Weighted cluster bounds for the mass-imbalanced Hubbard model on the chain at n = 1

Spin-½ electrons move on an infinite one-dimensional lattice. The bonds are j–(j+1). Each site has two bonds.

  H = Σ_bonds [−t↑ T↑_ij − t↓ T↓_ij] + Σ_sites (U/2) q_i²,

with T↑_ij = c†_i↑ c_j↑ + h.c., T↓_ij = c†_i↓ c_j↓ + h.c. and q_i = n_i − 1. Here t↑ = 1, t↓ = 0.6 and U = 10. There is n = 1 electron per site, with any magnetization, and e is the ground-state energy per site. How well do clusters of 2 to 8 sites bound e from below?

Bounds are rounded outwards (lower ones down, upper ones up), and levels are rounded down unless marked “about”. Unless stated otherwise, gaps and percentages come from the printed numbers.

Single bonds. Sharing each site's terms equally among its bonds writes H as a sum of two-site operators h.
  1 per cell: h = −T↑_12 − 0.6 T↓_12 + 2.5(q_1² + q_2²). With N = 0 to 4 electrons the lowest levels are 5, 1.5, 2.5 − 0.1√881 ≥ −0.4682, 1.5 and 5.
A bond holds N = 2 on average, and that level lies on the levels' lower convex hull, so e ≥ −0.4682.

Upper bounds come from trial states. Uncorrelated sites, filled at random so as to minimize just the on-site terms, have energy 0. A Hartree–Fock state in a doubled cell (local spins up to 0.49, hardly any net spin) gives e ≤ −0.13415. Matrix-product states of bond dimension 16, 40 and 100 give e ≤ −0.17451, −0.17460 and −0.17461. A gap is the distance from a lower bound to −0.17461, relative to the energy 0.17461 gained over the uncorrelated sites.

Anderson's clusters. Averaging a ground state over the lattice's symmetries keeps its energy and gives equivalent terms equal means. So if a cluster operator h has the same total coefficient, for each type of term, as one cell of H − μ Σ q_i, then e = ⟨h⟩, which is at least the lowest level λ of h over all sectors of particle number and Sᶻ. Each bound has its own best μ, and a cluster's means refer to a mixture of the lowest states of h with the right density. The table gives the lower bound on e when each total is shared equally, and when the shares are optimized.
row | sites | bonds | largest sector | equal weights | optimized | gap | seconds
(a) | 0 1 2 | 2 | 9 | −0.27447 | −0.21318 | 22% | <0.1
(b) | 0 1 2 3 | 3 | 36 | −0.25910 | −0.19443 | 11% | 0.1
(c) | 0 1 2 3 4 | 4 | 100 | −0.22704 | −0.18170 | 4.1% | 0.3
(d) | 0 1 2 3 4 5 | 5 | 400 | −0.22344 | −0.18093 | 3.6% | 0.9
(e) | 0 1 2 3 4 5 6 | 6 | 1225 | −0.21031 | −0.17806 | 2.0% | 3
(f) | 0 1 2 3 4 5 6 7 | 7 | 4900 | −0.20889 | −0.17797 | 1.9% | 25
Optimized, (b) with 4 sites beats every equal-weight row.

Number the sites as listed, from 1. Row (a) has bonds 12 23. Its optimized weights, at μ = 0, round to
  h = −0.6(T↓_12 + T↓_23)/2 − (T↑_12 + T↑_23)/2 + 0.57(q_1² + q_3²)/2 + 4.43 q_2².
With 0, 1, 2, … electrons the lowest levels are about 5.00, 0.45, 0.02, −0.213, 0.02, 0.45, 5.00. The proved minimum gives e ≥ −0.21318.

Row (c) has bonds 12 23 34 45. Its optimized weights, at μ = 0, round to
  h = −0.18(T↓_12 + T↓_45)/2 − 0.42(T↓_23 + T↓_34)/2 − 0.3(T↑_12 + T↑_45)/2 − 0.7(T↑_23 + T↑_34)/2 + 3.01(q_2² + q_4²)/2 + 1.99 q_3².
The levels are about 5.00, 2.70, 1.17, −0.159, −0.177, −0.182, −0.177, −0.159, 1.17, 2.70, 5.00. The proved minimum gives e ≥ −0.18175. A separate certificate, not shown, has less rounded coefficients, and its own minimum over all particle numbers gives −0.18170.

Row (d) has bonds 12 23 34 45 56. Its optimized weights, at μ = 0, round to
  h = −0.1(T↓_12 + T↓_56)/2 − 0.3(T↓_23 + T↓_45)/2 − 0.2 T↓_34 − 0.17(T↑_12 + T↑_56)/2 − 0.5(T↑_23 + T↑_45)/2 − 0.33 T↑_34 + 1.66(q_2² + q_5²)/2 + 3.34(q_3² + q_4²)/2.
The levels are about 5.00, 2.95, 1.48, 0.62, −0.171, −0.175, −0.181, −0.175, −0.171, 0.62, 1.48, 2.95, 5.00. The proved minimum gives e ≥ −0.18096. A separate certificate with less rounded coefficients gives −0.18093.

Row (e) has bonds 12 23 34 45 56 67. In its certificate, at μ = 0, h is the sum over rows of the coefficient times the average of the operators.
operators | equal share | mean at equal shares (uncertified) | optimized coefficient, rounded
T↑_ij, total −1:
  T↑_12, T↑_67 | 1/3 | 0.30 | −0.134
  T↑_23, T↑_56 | 1/3 | 0.22 | −0.358
  T↑_34, T↑_45 | 1/3 | 0.26 | −0.508
T↓_ij, total −0.6:
  T↓_12, T↓_67 | 1/3 | 0.30 | −0.082
  T↓_23, T↓_56 | 1/3 | 0.20 | −0.214
  T↓_34, T↓_45 | 1/3 | 0.24 | −0.304
q_i², total 5:
  q_1², q_7² | 2/7 | 0.03 | −0.007
  q_2², q_6² | 2/7 | 0.05 | 1.337
  q_3², q_5² | 2/7 | 0.04 | 2.263
  q_4² | 1/7 | 0.05 | 1.407
The levels are about 5.00, 3.34, 2.14, 1.12, 0.47, −0.175, −0.178, −0.178, −0.178, −0.175, 0.47, 1.12, 2.14, 3.34, 5.00. The proved minimum gives e ≥ −0.17824. A separate certificate with less rounded coefficients gives −0.17806. Equal weights let ⟨T↓_12⟩ exceed ⟨T↓_23⟩ by 0.10, and the optimum brings both to about 0.21.

Reweighting (e) gains 0.03225, or 90% of its gap at equal weights. By the unrounded bounds of separate runs, reweighting only q_i² gives 62% of that gain, only T↓_ij gives 6%, only T↑_ij gives 6% and only q_i gives under 1%. Reweighting all but q_i² gives 7%, all but T↓_ij gives 92%, all but T↑_ij gives 88% and all but q_i gives over 99%.

The gap 0.00345 of (e) splits among the terms of H by the difference of their uncertified means:
term | coefficient per site | mean in the bound | in the best trial state | part of the gap
T↑_ij | −1 | 0.22267 | 0.21847 | 0.00420
T↓_ij | −0.6 | 0.20837 | 0.20350 | 0.00292
q_i² | 5 | 0.03393 | 0.03319 | −0.00370
These approximate parts add up to 0.00342.

Result: −0.17797 ≤ e ≤ −0.17461, a gap of 1.9%. The lower bound comes from row (f), by a separate certificate that is not shown. The best mean-field energy found, −0.13415, is too high by 0.04046 to 0.04382.